32 spin-polarized electrons in a three-dimensional parabolic dot

N = 32 spin-polarized electrons have H = Σ½(pᵢ² + rᵢ²) + ΣV(rᵢⱼ) on ℝ³, in oscillator units, with V = 0.5/r for each of 496 pair distances r. This is Hooke's atom with ω = 4 in atomic units. E is the ground-state energy.

Bounds are rounded outwards (lower ones down, upper ones up), and the constants in the tangent and Onsager bounds in the safe direction. Gaps come from the printed numbers.

Filling shells gives 1 × 1.5 + 3 × 2.5 + 6 × 3.5 + 10 × 4.5 + 12 × 5.5 = 141 for V = 0, of which 139.5 is internal. Keeping fractions x of the internal kinetic energy and y of the trap leaves 139.5√(xy).

Tangent: convexity in r² gives 1/r ≥ 3/(2 × 3.4) − r²/(2 × 3.4³). Over 496 pairs that uses 32 × 0.5/3.4³ ≤ 0.40709 of the trap, so E ≥ 1.5 + 139.5√0.59291 + 372/3.4, at least 218.32.

Pairs: give them 0.05 of the kinetic energy and 0.43 of the trap, as 0.1p²/32 + 0.43r²/64 + 0.5/r each. Its levels are certified to be at least 0.2332 in odd states. So E ≥ 1.5 + 139.5√(0.95 × 0.57) + 496 × 0.2332 ≥ 219.82. Giving them everything, as Hall and Post do, yields 186.85.

Onsager: centre a countercharge 32 on the centre of mass, ρ = 0, filling a ball of radius 3.3. Its potential is at least 48(1 − ρ²/32.67)/3.3, and its self-energy is 614.4/3.3. Spreading each electron in a ball of radius 3.3/∛32 costs at most 0.9∛32/3.3. As field energy is positive, ΣV + 0.44523 × ½Σρᵢ² ≥ 0.5 × (279.272 − 27.708) up to rounding, so E ≥ 1.5 + 139.5√0.55477 + 125.782, at least 231.18.

From above, average the C(15, 12) determinants of least quanta at internal frequency Ω. By relative quanta q, with 1/r in units of √(Ω/2π):
q | pairs | ⟨1/r⟩ | product
1 | 1329/8 | 4/3 | 221.500
3 | 1535/8 | 1 | 191.875
5 | 879/8 | 5/6 | 91.563
7 | 225/8 | 35/48 | 20.508
The sum is 525.446, so the energy is 1.5 + 69.75(Ω + 1/Ω) + 104.811√Ω, and Ω = 0.73 gives E ≤ 237.52.

Relative to the shift 237.52 − 141, the gaps are 20% for the tangent, 18% for pairs and 6.6% for Onsager, so 231.18 ≤ E ≤ 237.52.

For other N:
N | free | tangent point | tangent bound | radius | Onsager | Ω | upper
16 | 57 | 3 | 78.05 | 2.9 | 80.46 | 0.8 | 83.02
31 | 135.5 | 3.4 | 208.35 | 3.3 | 220.31 | 0.73 | 226.43
33 | 146.5 | 3.45 | 228.42 | 3.3 | 242.20 | 0.73 | 248.78
64 | 354 | 4 | 628.75 | 3.85 | 683.95 | 0.65 | 699.50